Quantum energy of scalar vibrations on a three-dimensional net with coordination 3, 4, 6 and 7 at T = 1/2

The infinite net has sites A, B, C and D in each cell (r₁,r₂,r₃). The bonds are A–A(0,0,1), A–B, A–B(−1,0,0), A–C, A–D, A–D(0,−1,0), B–C, C–D, C–D(1,0,0), D–D(0,0,1) and their translates, where a bare letter means cell 0. Each site has one displacement u, with mass 1 and a pinning energy (1/2)u². Bonds have energy ½κ(u − u′)², with κ = 1 on every bond. With ħ and Boltzmann's constant 1, bound W, the excess of the quantum over the classical mean energy per mode.

Bounds are rounded outwards (lower ones down, upper ones up), and the gaps between them come from the printed numbers.

W is the mean of g = T(y coth y − 1), y = √x, over the eigenvalues x = ω² of D, the matrix of force constants. As a sum of 2Tx/(x + ν²) over Matsubara frequencies ν, g(x) has derivatives of alternating sign. The absolute entries of D map the site weights (3, 1, 1, 2) to (37, 11, 13, 26), at most 13 times as much, so x ≤ 13, and pinning gives x ≥ 1.

Summing the squares in a row of Dᵏ gives the diagonal of D²ᵏ.
At A, D²: 8² + 7×1² = 71; D⁴: 71² + 2×16² + 15² + 14² + 12² + 2×11² + 5×2² + 15×1² = 6395.
At B, D²: 4² + 3×1² = 19; D⁴: 19² + 12² + 11² + 8² + 2×2² + 9×1² = 707; D⁶: 122² + 107² + 105² + 52² + 2×33² + 2×20² + 3×19² + 18² + 2×15² + 14² + 5×3² + 9×2² + 19×1² = 45193.
At C, D²: 5² + 4×1² = 29; D⁴: 29² + 12² + 2×11² + 8² + 2² + 12×1² = 1307; D⁶: 187² + 119² + 102² + 99² + 52² + 35² + 20² + 3×19² + 3×18² + 2×17² + 2×15² + 14² + 5×3² + 9×2² + 25×1² = 77049.
At D, D²: 7² + 6×1² = 55; D⁴: 55² + 15² + 3×14² + 12² + 11² + 6×2² + 14×1² = 4141; D⁶: 465² + 183² + 165² + 2×160² + 119² + 99² + 2×45² + 2×43² + 2×33² + 4×21² + 3×19² + 4×18² + 3×17² + 13×3² + 15×2² + 15×1² = 367229.

For k = 0, 1, …, the moments mₖ = ⟨xᵏ⟩ begin 1, 6, 87/2, 711/2, 6275/2, 29176, 563451/2, 2798886. The means of (13 − x)xᵏ begin 7, 69/2, 210, 1484, 23223/2, 195125/2. Those of (x − 1)xᵏ begin 5, 75/2, 312, 2782, 52077/2, 505099/2, and with both factors 55/2, 351/2, 1274, 20255/2.

A Gauss, Radau or Lobatto rule replaces the spectrum by a few weighted nodes with the same moments up to order K, fixing none, one or both ends of x's range as nodes. The others are the roots of a polynomial that is orthogonal under the weight which vanishes at those ends. The rule integrates a Hermite interpolant of g, whose remainder has one sign, so rules with a node at 1 give lower bounds and the others upper bounds.
K = 1: Lobatto gives (7/12) g(1) + (5/12) g(13) ≈ 0.091 + 0.544, so W ≥ 0.635.
   Gauss gives g(6), so W ≤ 0.744.
K = 2: Radau gives (3/13) g(1) + (10/13) g(15/2) ≈ 0.0361 + 0.6775, so W ≥ 0.713.
   Radau gives (98/113) g(69/14) + (15/113) g(13) ≈ 0.5520 + 0.1733, so W ≤ 0.726.
K = 3: Lobatto gives (373/2368) g(1) + 0.77208 g(351/55) + (205/2912) g(13) ≈ 0.02465 + 0.60174 + 0.09190, so W ≥ 0.7182.
   Gauss, from the roots of 10x² − 126x + 321, gives 0.5544 g((63 − √759)/10) + 0.4456 g((63 + √759)/10) ≈ 0.2695 + 0.4509, so W ≤ 0.7204.
K = 4: Radau, from the roots of 615x² − 8840x + 27924, gives 0.08308 g(1) + 0.593085 g(4.68740) + 0.323839 g(9.68659) ≈ 0.013003 + 0.362616 + 0.344027, so W ≥ 0.71964.
   Radau, from the roots of 1119x² − 12572x + 28392, gives 0.452890 g(3.13079) + 0.516842 g(8.10425) + 0.030268 g(13) ≈ 0.198201 + 0.482222 + 0.039513, so W ≤ 0.71994.
K = 5: Lobatto, from the roots of 16939x² − 219677x + 617201, gives 0.0600658 g(1) + 0.518230 g(4.11577) + 0.403934 g(8.85294) + 0.0177706 g(13) ≈ 0.009401 + 0.285062 + 0.402101 + 0.023198, so W ≥ 0.719762.
   Gauss, from the roots of 3273x³ − 63303x² + 359254x − 565395, gives 0.31471732 g(2.618133) + 0.48229204 g(6.37823) + 0.20299064 g(10.34461) ≈ 0.1180981 + 0.3757211 + 0.2259961, so W ≤ 0.719816.
K = 6: Radau, from the roots of 266171x³ − 5644341x² + 36350018x − 68515801, gives 0.035178 g(1) + 0.3912578 g(3.360728) + 0.4214291 g(7.185710) + 0.15213477 g(10.659257) ≈ 0.0055060 + 0.1818230 + 0.3594596 + 0.1730073, so W ≥ 0.719795.
   Radau, from the roots of 597481x³ − 10652775x² + 55435030x − 80298227, gives 0.2626373 g(2.424502) + 0.4560792 g(5.728538) + 0.2726345 g(9.676440) + 0.008648997 g(13) ≈ 0.092163 + 0.326937 + 0.289413 + 0.011291, so W ≤ 0.719804.

Gaps are relative to the last row's midpoint, W ≈ 0.720.
K | W ≥ | W ≤ | gap/W
6 | 0.7197959 | 0.7198039 | 0.0011%
7 | 0.7197990 | 0.7198005 | 0.00021%
8 | 0.71979999 | 0.71980021 | 3.1×10⁻⁵%
These rules and 16 exact moments took 0.1 s. The Wigner–Kirkwood series begins 1 − 29/60 + 79/210 − 251/756 ≈ 0.5608. At K = 8, knowing only x ≤ 26 gives W ≤ 0.71980032, and having no ceiling W ≤ 0.71980049, which multiply the gap by 1.5 and 2.3. A floor of 0 in place of 1 gives W ≥ 0.71979993, which multiplies it by 1.3.

Taking diagonal elements on D alone, with moments 1, 7, 55, 465, 4141, 38375, …, bounds its kinetic energy per coordinate: 0.659625177 ≤ ⟨p²/2m⟩ ≤ 0.659625268, where classically it is 1/4.